An entropy bound for a polygonal well

(a) A particle in the plane has H = −∇² + N² (ħ²/2m = 1), where N = max[3x + y, 2y − 2x, −x − y, −y, 2x]. Enclose its lowest energy E₀.
(b) As in (a), with N = max[2y − 2x, −x − y, −y, 4x, 3x + y].

Bounds are rounded outwards (lower ones down, upper ones up). Percentage gaps come from the rounded numbers as printed.

(a) Cut the polygon N ≤ 1 into triangles from the origin. The polygon's sides are
  3x + y = 1 from (1/2, −1/2) to (1/8, 5/8): area 3/16, |∇N|² = 10
  2y − 2x = 1 from (1/8, 5/8) to (−3/4, −1/4): area 7/32, |∇N|² = 8
  −x − y = 1 from (−3/4, −1/4) to (0, −1): area 3/8, |∇N|² = 2
  −y = 1 from (0, −1) to (1/2, −1): area 1/4, |∇N|² = 1
  2x = 1 from (1/2, −1) to (1/2, −1/2): area 1/8, |∇N|² = 4
So its area is A = 3/16 + 7/32 + 3/8 + 1/4 + 1/8 = 37/32, and |∇N|² has the mean μ = (15/8 + 7/4 + 3/4 + 1/4 + 1/2)/(37/32) = 164/37.

The logarithmic Sobolev inequality and Gibbs's principle give βE₀ ≥ 2 + ln(πβ/Z) for every β > 0, where Z = ∫exp(−βN²) = A/β. The best β makes the right side 2. The logarithmic Sobolev bound is E₀ ≥ 2√(π/A) = 2√(32π/37) = 8√74·√π/37 > 3.29.

The state exp(−aN²/2) has the energy μa + 1/a. The best width of the trial state gives E₀ ≤ 2√μ = 2√(164/37) = 4√1517/37 < 4.22.

So 3.29 ≤ E₀ ≤ 4.22, a gap of 22% of the upper bound. A grid gives about 3.52 (uncertified).

(b) The polygon's sides are
  2y − 2x = 1 from (1/8, 5/8) to (−3/4, −1/4): area 7/32, |∇N|² = 8
  −x − y = 1 from (−3/4, −1/4) to (0, −1): area 3/8, |∇N|² = 2
  −y = 1 from (0, −1) to (1/4, −1): area 1/8, |∇N|² = 1
  4x = 1 from (1/4, −1) to (1/4, 1/4): area 5/32, |∇N|² = 16
  3x + y = 1 from (1/4, 1/4) to (1/8, 5/8): area 1/16, |∇N|² = 10
So its area is A = 7/32 + 3/8 + 1/8 + 5/32 + 1/16 = 15/16, and |∇N|² has the mean μ = (7/4 + 3/4 + 1/8 + 5/2 + 5/8)/(15/16) = 92/15.

The logarithmic Sobolev bound is E₀ ≥ 2√(π/A) = 2√(16π/15) = 8√15·√π/15 > 3.66.

The best width of the trial state gives E₀ ≤ 2√μ = 2√(92/15) = 4√345/15 < 4.96.

So 3.66 ≤ E₀ ≤ 4.96, a gap of 26% of the upper bound. A grid gives about 4.00 (uncertified).